Bazley's bounds for two particles on a 3-sphere, with dipolar repulsion

Two spin-½ fermions on the surface of a 3-sphere in ℝ⁴ have H = −½(∇₁² + ∇₂²) + V, with V = 3/r³ along the chord r, for unit radius. E is the second level of symmetry ³Pᵉ, whose states are functions of r times x₁y₂ − x₂y₁.

Bounds are rounded outwards (lower ones down, upper ones up). Gaps come from the printed numbers.

Write the state as f(r) times the free state with orbital momenta 1 and 1. On f, H = 3 + K + V, and means ⟨…⟩ have the weight r⁴(4 − r²)^(3/2) on [0, 2]. Here Krᵏ = ¼k(k + 8) rᵏ − k(k + 3) rᵏ⁻², so Kr² = −10 + 5r² and Kr⁴ = −28r² + 12r⁴. ⟨Krᵏ⟩ = 0 and ⟨r⟩ = μ = (4096/945)/π ≈ 1.379680 give ⟨r⁻³⟩ = (63/128)μ, ⟨r⁻¹⟩ = (9/16)μ, ⟨r²⟩ = 2, ⟨r³⟩ = (24/11)μ, ⟨r⁴⟩ = 14/3, ⟨r⁵⟩ = (768/143)μ, ⟨r⁶⟩ = 12, ⟨r⁷⟩ = (2048/143)μ, ⟨r⁸⟩ = 33, ⟨r⁹⟩ = (98304/2431)μ and ⟨r¹¹⟩ = (5505024/46189)μ.

K has eigenfunctions f₀ = 1, f₁ = 1 − (1/2)r² and f₂ = 1 − (6/5)r² + (3/10)r⁴, at 0, 5 and 12, and ⟨f₁²⟩ = ⟨1 − r² + (1/4)r⁴⟩ = 1 − 2 + 7/6 = 1/6 and ⟨f₂²⟩ = ⟨1 − (12/5)r² + (51/25)r⁴ − (18/25)r⁶ + (9/100)r⁸⟩ = 1 − 24/5 + 238/25 − 216/25 + 297/100 = 1/20. If P projects on the first n, Schwarz's inequality gives Bazley's V ≥ P(PV⁻¹P)⁻¹P. K plus this smaller operator is an n × n matrix with all other levels untouched, so its levels are lower bounds. V⁻¹ = r³/3 needs
⟨f₀|r³|f₀⟩ = ⟨r³⟩ = (24/11)μ
⟨f₀|r³|f₁⟩ = ⟨r³ − (1/2)r⁵⟩ = (24/11)μ − (384/143)μ = −(72/143)μ
⟨f₁|r³|f₁⟩ = ⟨r³ − r⁵ + (1/4)r⁷⟩ = (24/11)μ − (768/143)μ + (512/143)μ = (56/143)μ
⟨f₀|r³|f₂⟩ = ⟨r³ − (6/5)r⁵ + (3/10)r⁷⟩ = (24/11)μ − (4608/715)μ + (3072/715)μ = (24/715)μ
⟨f₁|r³|f₂⟩ = ⟨r³ − (17/10)r⁵ + (9/10)r⁷ − (3/20)r⁹⟩ = (24/11)μ − (6528/715)μ + (9216/715)μ − (73728/12155)μ = −(1512/12155)μ
⟨f₂|r³|f₂⟩ = ⟨r³ − (12/5)r⁵ + (51/25)r⁷ − (18/25)r⁹ + (9/100)r¹¹⟩ = (24/11)μ − (9216/715)μ + (104448/3575)μ − (1769472/60775)μ + (12386304/1154725)μ = (504/4199)μ.
Normalized, V⁻¹ ≈ [[1.003, −0.5672, 0.06904], [−0.5672, 1.081, −0.6267], [0.06904, −0.6267, 1.104]], which is inverted before rounding.
For n = 2, inverting and adding K gives [[1.417, 0.744], [0.744, 6.316]], with second eigenvalue 3.8665 + √(2.4495² + 0.744²) ≈ 6.426 < 12, so E − 3 ≥ 6.426.
For n = 3, inverting and adding K gives [[1.627, 1.185, 0.571], [1.185, 7.243, 1.199], [0.571, 1.199, 13.551]], with second eigenvalue 7.221 < 21, so E − 3 ≥ 7.221.

From above, ⟨1/r³ − (1/2)/r⟩ = (63/128)μ − (9/32)μ = (27/128)μ and ⟨1/r³ − 1/r + (1/4)r⟩ = (63/128)μ − (9/16)μ + (1/4)μ = (23/128)μ give the Ritz matrix [[2.037, 2.139], [2.139, 9.462]], with second eigenvalue 5.7495 + √(3.7125² + 2.139²) ≈ 10.034. Here are the bounds on E − 3, with gaps relative to V's shift of this level, about 2.55.
n | lower | upper | gap
2 | 6.426 | 10.035 | 142%
3 | 7.221 | 7.719 | 20%
4 | 7.452 | 7.591 | 5.5%
8 | 7.5502 | 7.5522 | 0.078%
16 | 7.551883 | 7.551919 | 0.0014%
32 | 7.55189420 | 7.55189503 | 3.3×10⁻⁵%
Inner projections and Rayleigh–Ritz on 16 powers of r, odd ones included (0.12 s), give 7.551894740 ≤ E − 3 ≤ 7.551894773. Altogether 10.551894740 ≤ E ≤ 10.551894773.